Extended Bose–Hubbard model on the honeycomb lattice at filling 1

Each site of the infinite honeycomb lattice holds any number of bosons, n = b†b. A site has 3 neighbours.
H = −Σ_⟨ij⟩ K_ij + 2 Σ_⟨ij⟩ n_i n_j + Σ u_i, with K_ij = b_i†b_j + h.c. and u = (5/2)n(n − 1).
Bound e, the lowest energy per site at mean density ⟨n⟩ = 1.

Bounds and percentage ranges are rounded outwards (lower ends down, upper ends up). Gaps and other percentages come from the printed numbers.

Anderson's bound writes H as a sum of overlapping cluster Hamiltonians h, each at least its lowest level. A chemical potential handles the density: replacing u by v = u − 2.5n shifts e by −2.5. Each h conserves N = Σ n, so small N can be diagonalized (levels at or near the minimum are rounded down, to certified floors). For the tail of large N, h is bounded by a sum of one-site floors, since ±K_ij ≤ n_i + n_j, and n_i n_j ≥ 0.
A bond has h = −K₁₂ + 2n₁n₂ + (1/3)(v₁ + v₂). On |1, 1⟩, |2, 0⟩ (symmetrized) it is [1/3, −2; −2, 0]. For N = 0…5 the lowest levels are 0, −1.833, −1.8403, −0.023, 3.617, 9.075. For whole n the floor is (5/6)n² − (8/3)n ≥ 2n − 6.5 on each end, so h ≥ 2N − 13, which is at least −1 from N = 6 on. So e ≥ 2.5 + 3/2 × (−1.8403) ≥ −0.261.

For the star of bonds around a site, let h be 0.77u − 3.78n at the centre, plus the mean of 0.23u − 2.46n − 1.5K + 3n n_centre over its 3 neighbours. For N = 0…8 the lowest levels are 0, −4.015, −5.099, −5.295, −5.333, −5.3359, −5.321, −5.272, −5.161, and none is below −4.971 from there to N = 26. For whole n the floor is 1.925n² − 7.205n ≥ 2n − 10.71 on the centre and (23/120)n² − (907/600)n ≥ 2n − 16.08 on each of 3 tips, so h ≥ 2N − 58.95, which is at least −4.95 from N = 27 on. The stars add up to H with u replaced by u − 6.24n, so e ≥ 6.24 − 5.3359 ≥ 0.904.

Trial states bound e from above. The best Gutzwiller product of one-site states that was found has probabilities P(0), P(1), … ≈ 0.217, 0.582, 0.185, 0.015, 0.001, <0.001, … with |⟨b⟩| = 0.92. From its unrounded amplitudes, on-site energy 1.16933, neighbours' interaction 3 and hopping −2.52431 give e ≤ 1.646. Products of clusters of 2 sites, holding 1/3 of the bonds, give 1.506. Those of 4 sites, holding 1/2 of the bonds, give 1.431.

In the table, a cluster's bonds first have equal weights within a class, each with its share of its ends. Then each u, n, K_ij and n_i n_j gets its own weight. The chemical potential is optimized for every entry. Sectors up to the listed N are certified one by one, on symmetric states, which hold the lowest level by Perron–Frobenius. A double star is a bond and every bond that touches it. An asterisk means that the tail's floor is reached, so a higher N could do better. Gaps from the reweighted bounds to 1.431 are relative to T = 2.57, the size of the hopping energy in the cluster product.
clusters | sites | N ≤ | states in the largest sector | e ≥ (equal) | e ≥ (reweighted) | gap | seconds
bonds | 2 | 24 | 13 | −0.261 | −0.261 | 66% | 0.06
stars | 4 | 26 | 710 | 0.827 | 0.906 | 20% | 1
double stars | 6 | 28 | 34644 | 0.888 | 0.981* | 18% | 13
hexagons | 6 | 22 | 6916 | 0.796 | 0.796 | 25% | 0.9

For the double stars, leaving the weights of n, of u or of the bonds unoptimized gives 0.981, 0.940 or 0.919. With all weights free, also making equivalent sites agree on every P(n) up to n = 4 gives 0.991. Thus 0.991 ≤ e ≤ 1.431, and the Gutzwiller bound is too high by 8.3% to 26% of T.

With the hopping scaled by s, using reweighted stars:
s | e ≥ | Gutzwiller e ≤ | its largest |⟨b⟩|
1/4 | 2.436 | 2.501 | 0
1/2 | 2.186 | 2.501 | 0
3/4 | 1.599 | 2.250 | 1.00
5/4 | 0.190 | 0.997 | 0.94
3/2 | −0.535 | 0.324 | 0.95
2 | −2.002 | −1.065 | 0.97
As e is concave in s, the true hopping energy at s = 1 is at least (−2.002 − 1.431)/1 = −3.433 and at most (1.431 − 2.186)/0.5 = −1.51.